Orientation of FCdBr in 3 kV/cm and 5 GW/cm²

Treat FCdBr as a rigid linear rotor with B = 1.212 GHz. A static field of 3 kV/cm acts on its dipole of 0.97 D, and a nonresonant laser of 5 GW/cm², polarized along that field, acts on its polarizability anisotropy of 4.9 Å³ (B3LYP/def2-TZVPPD). The coupling is 0.5034 GHz per D·kV/cm and 0.3163 GHz per Å³·GW/cm². In units of B, rounded, with constants dropped and nuclear spin ignored,

H = J² − 1.21 cos θ − 6.39 cos²θ,

where θ is the angle between axis and field. The angular momentum J has projection M = 0 on the field. Bound the lowest energy E in this sector, and its ⟨cos θ⟩. All claims are about this model, not about experiment.

Bounds, including derived ones and the tabulated min U and max U, are rounded outwards (lower ones down, upper ones up). Slacks come from the printed numbers.

Put c = cos θ and write the state's θ dependence as f(c). Then H takes f to −(1 − c²)f″ + 2cf′ + (−1.21c − 6.39c²)f. Dropping the derivatives gives E ≥ −7.60, from c = 1. The field-free state f = 1 has ⟨c⟩ = 0 and ⟨c²⟩ = 1/3, so E ≤ −2.130.

For f = exp(∫W dc) the local energy is

U = −1.21c − 6.39c² + 2cW − (1 − c²)(W′ + W²),

and Barta's inequalities put E between its least and greatest values on [−1, 1]. The least is concave in W, so finding a good polynomial W is a convex problem.

W = 0.6 gives U = −0.36 − 0.01c − 6.03c², with minima −6.38 at c = −1 and −6.40 at c = 1.

W = 0.7 + 1.4c gives U = −1.89 − 1.77c − 3.66c² + 1.96c³ + 1.96c⁴, with minima −3.780 at c = −1 and −3.843 at c = 0.79.

W = 1.218 + 1.503c − 0.664c² gives U ≈ −2.98652 − 1.10731c − 1.03898c² + 3.00129c³ + 0.20061c⁴ − 1.99598c⁵ + 0.4409c⁶, with minima −3.4850 at c = −0.87, −3.4854 at c = 0.61 and −3.4860 at c = 1.

In the table, Ritz's upper bound uses a polynomial f of one degree more than W. Degree 25 gives E ≤ −3.42458058, which is 1.29 below the field-free state's energy. Slack is the distance from min U up to that bound, relative to 1.29. The moments are those of the dual optimum, an uncertified distribution on the lowest points of U.

degree of W | min U | slack | max U | Ritz | ⟨c⟩ | ⟨c²⟩ | time
0 | −6.4 | 231% | −0.3 | −2.69 | 0.000 | 1.000 | 30 ms
1 | −3.85 | 33% | −1.6 | −3.31 | 0.619 | 0.659 | 40 ms
2 | −3.486 | 4.8% | −2.81 | −3.407 | 0.689 | 0.621 | 60 ms
3 | −3.462 | 2.9% | −2.1 | −3.4235 | 0.584 | 0.619 | 80 ms
5 | −3.4288 | 0.33% | −3.345 | −3.4245788 | 0.704 | 0.613 | 100 ms
7 | −3.4259 | 0.10% | −3.388 | −3.42458058 | 0.703 | 0.612 | 200 ms
10 | −3.424657 | 0.0059% | −3.4188 | −3.42458058 | 0.704 | 0.612 | 300 ms

The state of degree 25 has ⟨c⟩ = 0.704 and ⟨c²⟩ = 0.612. Altogether −3.424657 ≤ E ≤ −3.42458058, or about −4.151 GHz for FCdBr. Ritz's bound is at least as close as Barta's in every row. The constant W = 1.21/2 would make U flat, and the bound exact, if the cos²θ coupling were W² ≈ 0.366 in place of 6.39.

E is concave in the coupling x = 1.21 of cos θ, with slope −⟨cos θ⟩. Lower bounds on either side (each from its own W), with the Ritz bound at x (rounded up), therefore enclose the slope. W of degree 0 gives E ≥ −10 at x = −8.79 and E ≥ −12 at 11.21, so (−10 + 3)/10 ≤ ⟨cos θ⟩ ≤ (−3 + 12)/10, or −0.7 ≤ ⟨cos θ⟩ ≤ 0.9. W of degree 1 gives E ≥ −3.26 at x = 0.21 and E ≥ −4.48 at 2.21, so (−3.26 + 3.42)/1 ≤ ⟨cos θ⟩ ≤ (−3.42 + 4.48)/1, or 0.16 ≤ ⟨cos θ⟩ ≤ 1.06 (one side is trivial). W of degree 10 gives E ≥ −3.40358 at x = 1.18 and E ≥ −3.44583 at 1.24, so (−3.40358 + 3.42458)/0.03 ≤ ⟨cos θ⟩ ≤ (−3.42458 + 3.44583)/0.03, or 0.7000 ≤ ⟨cos θ⟩ ≤ 0.7084. The mean dipole of FCdBr along the field is between 0.6790 and 0.6872 D.

Gaps and ratios use the printed bounds unless stated. Intermediate decimals and uncertified values are each rounded from full precision. The final lower bound is the table's at degree 10.